The monomer–dimer gas on the hyperkagome lattice with two types of bond

The infinite hyperkagome lattice has sites A to F in each cell (r₁,r₂,r₃). With a bare letter meaning cell 0, the bonds of type 1 are the translates of A–B(1,0,0), A–C, A–D, A–F(0,0,−1), B–C, B–E, B–F(−1,0,−1), C–D and C–E; those of type 2 are the translates of D–E(0,−1,0), D–F and E–F(0,1,0). Dimers cover bonds, no two sharing a site, with activity 3z on type 1 and z on type 2, where z = 1/4. Bound the pressure p = lim (ln Z)/N per site.

Bounds are rounded outwards (lower ones down, upper ones up). Gaps and percentages come from the printed numbers.

By Heilmann–Lieb the matching polynomial's roots are real, with squares x ≤ 4×9 = 36, as a path continues along bonds of total weight at most 9. So p is the mean of g(x) = ½ ln(1 + (1/4)x), whose derivatives alternate in sign. By Godsil, ⟨xᵏ⟩ counts closed walks of length 2k on the tree of self-avoiding paths, each outward step weighted by its activity over z.

From A, B or C, the paths of 1, 2, … steps weigh 12, 84, 480, 3168, 20952, and the closed walks of 2, 4, … steps 12, 12² + 2×3×9 + 2×3×5 = 228, 12³ + 2×12×84 + 2×3×9² + 2×3×5² + 480 = 4860, then 109476 and 2549772.
From D, E or F, the paths of 1, 2, … steps weigh 8, 68, 480, 3024, 18936, and the closed walks of 2, 4, … steps 8, 8² + 2×3×9 + 2×7 = 132, 8³ + 2×8×68 + 2×3×9² + 2×7² + 480 = 2664, then 58644 and 1352808.
With four rings of 3 bonds per cell, of total weight 82, the mean first departs from that on the tree of all non-reversing paths at k = 3: 3844 − 6×82/6 = 3762.

For k = 0, 1, …, the moments mₖ = ⟨xᵏ⟩ begin 1, 10, 180, 3762, 84060, 1951290, 46441188, 1125221058. The means of (36 − x)xᵏ begin 26, 180, 2718, 51372, 1074870, 23805252.

A Gauss, Radau or Lobatto rule replaces the spectrum by a few weighted nodes with the same moments up to order K, fixing none, one or both ends of x's range as nodes. The others are the roots of a polynomial that is orthogonal under the weight which vanishes at those ends. The rule integrates a Hermite interpolant of g, whose remainder has one sign, so rules with a node at 0 give lower bounds and the others upper bounds.
K = 1: Lobatto gives (13/18) g(0) + (5/18) g(36), so p ≥ 0.319.
   Gauss gives g(10), so p ≤ 0.627.
K = 2: Radau gives (4/9) g(0) + (5/9) g(18), so p ≥ 0.473.
   Radau gives (169/189) g(90/13) + (20/189) g(36) ≈ 0.449 + 0.122, so p ≤ 0.571.
K = 3: Lobatto gives 0.3911 g(0) + 0.5704 g(151/10) + (145/3762) g(36) ≈ 0 + 0.446 + 0.044, so p ≥ 0.490.
   Gauss, from the roots of 40x² − 981x + 2610, gives 0.6226 g(3.037) + 0.37738 g(21.488) ≈ 0.1758 + 0.3494, so p ≤ 0.526.
K = 4: Radau, from the roots of 145x² − 4540x + 27171, gives 0.2897 g(0) + 0.4289 g(8.059) + 0.2814 g(23.25) ≈ 0 + 0.2366 + 0.2700, so p ≥ 0.506.
   Radau, from the roots of 1063x² − 23512x + 51651, gives 0.57455 g(2.473) + 0.41195 g(19.65) + 0.013504 g(36) ≈ 0.138 + 0.366 + 0.016, so p ≤ 0.520.
K = 5: Lobatto, from the roots of 5739x² − 166196x + 871649, gives 0.26598 g(0) + 0.41262 g(6.8785) + 0.31673 g(22.081) + 0.0046727 g(36) ≈ 0 + 0.2064 + 0.2969 + 0.0054, so p ≥ 0.5087.
   Gauss, from the roots of 7871x³ − 300420x² + 2798685x − 3521952, gives 0.45925 g(1.4863) + 0.32088 g(12.396) + 0.21987 g(24.285) ≈ 0.07255 + 0.22634 + 0.21504, so p ≤ 0.5140.
K = 6: Radau, from the roots of 12229x³ − 552465x² + 7031835x − 21532671, gives 0.2161 g(0) + 0.35108 g(4.4866) + 0.2576 g(15.71) + 0.17525 g(24.978) ≈ 0 + 0.1320 + 0.2054 + 0.1735, so p ≥ 0.5109.
   Radau, from the roots of 2086549x³ − 74612628x² + 630729567x − 689399784, gives 0.4305 g(1.280) + 0.31585 g(10.991) + 0.25198 g(23.488) + 0.001642 g(36) ≈ 0.05976 + 0.20864 + 0.24284 + 0.00189, so p ≤ 0.5132.

Gaps are relative to the last row's midpoint, p ≈ 0.512, and K = 9 is skipped.
K | p ≥ | p ≤ | gap/p
6 | 0.5109 | 0.5132 | 0.45%
7 | 0.51130 | 0.51220 | 0.18%
8 | 0.51168 | 0.51207 | 0.076%
10 | 0.511809 | 0.511879 | 0.014%
11 | 0.511819 | 0.511850 | 0.0061%
These rules and 11 exact moments took 0.5 s. The Mayer series begins 5/4 − 45/16 + 627/64 − 21015/512 ≈ −32.81, with growing terms. At K = 8, knowing only x ≤ 72 gives p ≤ 0.51214, and having no ceiling p ≤ 0.51220, which multiply the gap by 1.2 and 1.3.

The covered share of the sites is ρ = ⟨zx/(1 + zx)⟩. Its derivatives in x alternate too, and the rules without the top node are Padé approximants. These are the first few.
ρ ≤ 10z/(1 + 10z) ≤ 0.7143
ρ ≥ 10z/(1 + 18z) ≥ 0.4545
ρ ≤ (400z + 2610z²)/(40 + 981z + 2610z²) ≤ 0.5869
ρ ≥ (1450z + 19300z²)/(145 + 4540z + 27171z²) ≥ 0.5267
ρ ≤ (78710z + 1587420z² + 3521952z³)/(7871 + 300420z + 2798685z² + 3521952z³) ≤ 0.5558
K = 11 gives 0.54625 ≤ ρ ≤ 0.54652. The Bethe approximation, which ignores rings, gives p ≈ 0.5155, and that lies 0.71% of p above the upper bound.